Cluster expansion of a lattice gas on the ABC-stacked kagome lattice: how to share the energy among clusters

The infinite ABC-stacked kagome lattice has sites (3,0,0), (1,1,0), (0,1,1), repeated with periods (2,0,1), (0,2,−1) and (−2,2,1), with metric R² = x² + xy + y² + 4z². Each site has an occupation n = 0 or 1, and H = Σ V nᵢnⱼ + Σ W nᵢnⱼnₖ − Σ μ nᵢ, counting each pair once, with couplings labelled by symmetry class. W₁ acts on every image of the equilateral triangle (2,−1,0), (3,0,0), (1,1,0) (2/3 per site). W₂ acts on every image of the triangle (1,1,0), (0,1,1), (1,2,1) (2 per site).

class | R² | example | pairs per site
1 | 3 | (3,0,0) to (1,1,0) | 2
2 | 5 | (1,1,0) to (0,1,1) | 2
3 | 8 | (−2,1,0) to (0,1,1) | 2

Bound the ground-state energy per site, E₀, for (V₁, V₂, V₃, W₁, W₂, μ) = (3, −1, 1, 1, −1, 8), (6, 2, 1, 3, 1, 12) and (2, 1, −1, −1, 1, 8).

With spatial averages θ = ⟨n⟩, P = ⟨nᵢnⱼ⟩ and T = ⟨nᵢnⱼnₖ⟩, the energy per site is E = 2V₁P₁ + 2V₂P₂ + 2V₃P₃ + (2/3)W₁T₁ + 2W₂T₂ − μθ. If a cluster's energy ε averages to E over its symmetry images, then E₀ ≥ min ε. Equal shares divide each coefficient by the number of such terms in the cluster. Optimized shares, from a linear program, move weight between terms that are congruent under the lattice's symmetries. Consistent marginals also allow differences of congruent products that are not in H, which average to zero too. Every bound is checked exactly on all states. The clusters need not be nested, and a site's letter also stands for its value.

sites | cluster | terms in θ, P₁, P₂, P₃, T₁, T₂ | states up to symmetry
5 | a (2,−1,0), b (3,0,0), c (1,1,0), d (0,1,1), e (1,2,1) | 5, 4, 2, 2, 1, 1 | 20
7 | a (2,−1,0), b (3,0,0), c (1,1,0), d (−1,2,0), e (0,3,0), f (0,1,1), g (1,2,1) | 7, 7, 4, 2, 2, 3 | 72
9 | a (1,0,−1), b (2,1,−1), c (2,−1,0), d (3,0,0), e (1,1,0), f (−1,2,0), g (0,3,0), k (0,1,1), l (1,2,1) | 9, 8, 8, 4, 2, 6 | 152
12 | a (0,−1,−1), b (1,0,−1), c (−1,1,−1), d (1,−2,0), e (−1,−1,0), f (2,−1,0), g (−2,1,0), k (1,1,0), l (−1,2,0), m (1,−1,1), o (−1,0,1), p (0,1,1) | 12, 12, 12, 12, 2, 6 | 414

The 5-site cluster can be checked by hand. The table below lists its states up to symmetry, with their sums of the terms in θ, P₁, P₂, P₃, T₁, T₂, and their energies.
For (3, −1, 1, 1, −1, 8), equal shares for (θ, P₁, P₂, P₃, T₁, T₂) are (−8/5, 3/2, −1, 1, 2/3, −2), which gives ε₁ ≥ −73/10. Adding (3/5)(d + e) + (4/15)c − (11/15)(a + b) + (3/2)de − (1/6)(ac + bc) − (7/6)ab, which averages to 0, gives ε₁′ ≥ −13/3.
For (6, 2, 1, 3, 1, 12), equal shares are (−12/5, 3, 2, 1, 2, 2), which gives ε₂ ≥ −24/5. Adding (4/5)(d + e) − (8/5)c, which averages to 0, gives ε₂′ ≥ −4.
For (2, 1, −1, −1, 1, 8), equal shares are (−8/5, 1, 1, −1, −2/3, 2), which gives ε₃ ≥ −32/5. Adding (13/15)(d + e) − (26/15)c − (4/15)de + (4/15)ab, which averages to 0, gives ε₃′ ≥ −14/3.

abcde | sums of its terms | 30ε₁ | 3ε₁′ | 5ε₂ | 5ε₂′ | 15ε₃ | 15ε₃′
00000 | 0, 0, 0, 0, 0, 0 | 0 | 0 | 0 | 0 | 0 | 0
00001 | 1, 0, 0, 0, 0, 0 | −48 | −3 | −12 | −8 | −24 | −11
00011 | 2, 1, 0, 0, 0, 0 | −51 | 3 | −9 | −1 | −33 | −11
00100 | 1, 0, 0, 0, 0, 0 | −48 | −4 | −12 | −20 | −24 | −50
00101 | 2, 0, 1, 0, 0, 0 | −126 | −10 | −14 | −18 | −33 | −46
00111 | 3, 1, 2, 0, 0, 1 | −219 | −13 | 9 | 9 | 3 | −1
01000 | 1, 0, 0, 0, 0, 0 | −48 | −7 | −12 | −12 | −24 | −24
01001 | 2, 0, 0, 1, 0, 0 | −66 | −7 | −19 | −15 | −63 | −50
01010 | 2, 0, 0, 0, 0, 0 | −96 | −10 | −24 | −20 | −48 | −35
01011 | 3, 1, 0, 1, 0, 0 | −69 | −1 | −16 | −8 | −72 | −50
01100 | 2, 1, 0, 0, 0, 0 | −51 | −7 | −9 | −17 | −33 | −59
01101 | 3, 1, 1, 1, 0, 0 | −99 | −10 | −6 | −10 | −57 | −70
01110 | 3, 1, 1, 0, 0, 0 | −129 | −13 | −11 | −15 | −42 | −55
01111 | 4, 2, 2, 1, 0, 1 | −192 | −13 | 17 | 17 | −21 | −25
11000 | 2, 1, 0, 0, 0, 0 | −51 | −13 | −9 | −9 | −33 | −29
11001 | 3, 1, 0, 1, 0, 0 | −69 | −13 | −16 | −12 | −72 | −55
11011 | 4, 2, 0, 2, 0, 0 | −42 | −4 | −8 | 0 | −96 | −70
11100 | 3, 3, 0, 0, 1, 0 | 11 | −7 | 19 | 11 | −37 | −59
11101 | 4, 3, 1, 1, 1, 0 | −37 | −10 | 22 | 18 | −61 | −70
11111 | 5, 4, 2, 2, 1, 1 | −100 | −10 | 50 | 50 | −40 | −40

For (3, −1, 1, 1, −1, 8), take vacancies only at (0,1,1), (1,0,2), with periods (2,2,0), (−2,4,0), (0,2,2) (6-site cell, space group C2/c). Its moments (θ, P₁, P₂, P₃, T₁, T₂) are (2/3, 1/3, 1/2, 1/3, 0, 1/3), so E₀ ≤ −13/3. The table gives a lowest state of each cluster under equal shares, and its lower bounds. Gaps, in brackets, are relative to the ordering energy (a uniformly random configuration’s energy minus this one’s), −8/3 + 13/3 = 5/3. Consistent marginals gain nothing over optimized shares on these clusters.

sites | lowest state | equal | optimized
5 | 00111 | −73/10 (178%) | −13/3
7 | 0011111 | −125/21 (97%) | −13/3
9 | 110110111 | −91/18 (43%) | −13/3
12 | 011011111011 | −14/3 (20%) | −13/3

So E₀ = −13/3. On 5 sites equal shares pick 00111, which, averaged over the cluster's symmetries, gives ⟨a⟩ = 0 but ⟨d⟩ = 1, although these are congruent.

For (6, 2, 1, 3, 1, 12), take particles only where x + 2z ≡ 1 mod 4 (6-site cell, space group C2/c). Its moments are (1/3, 0, 0, 1/6, 0, 0), so E₀ ≤ −11/3. Gaps, in brackets, are relative to the ordering energy, −1 + 11/3 = 8/3. Consistent marginals gain nothing over optimized shares on these clusters.

sites | lowest state | equal | optimized
5 | 01010 | −24/5 (43%) | −4 (13%)
7 | 0100110 | −36/7 (55%) | −4 (13%)
9 | 011001001 | −16/3 (63%) | −4 (13%)
12 | 001011001001 | −4 (13%) | −11/3

So E₀ = −11/3. On 5 sites equal shares pick 01010, which gives ⟨c⟩ = 0 but ⟨d⟩ = 1/2.

For (2, 1, −1, −1, 1, 8), take vacancies only where x + y ≡ 0 mod 2 (3-site cell, space group C2/m). Its moments are (2/3, 1/3, 1/3, 2/3, 0, 0), so E₀ ≤ −14/3. Gaps, in brackets, are relative to the ordering energy, −17/6 + 14/3 = 11/6. Consistent marginals gain nothing over optimized shares on these clusters. An entry “same” repeats the bound to its left.

sites | lowest state | equal | optimized
5 | 11011 | −32/5 (95%) | −14/3
7 | 1101111 | −43/7 (81%) | −14/3
9 | 111101111 | −55/9 (79%) | −14/3
12 | 011110011110 | −14/3 | same

So E₀ = −14/3.

The linear programs for the two largest clusters took 0.07 s on 9 sites and 0.1 s on 12 sites.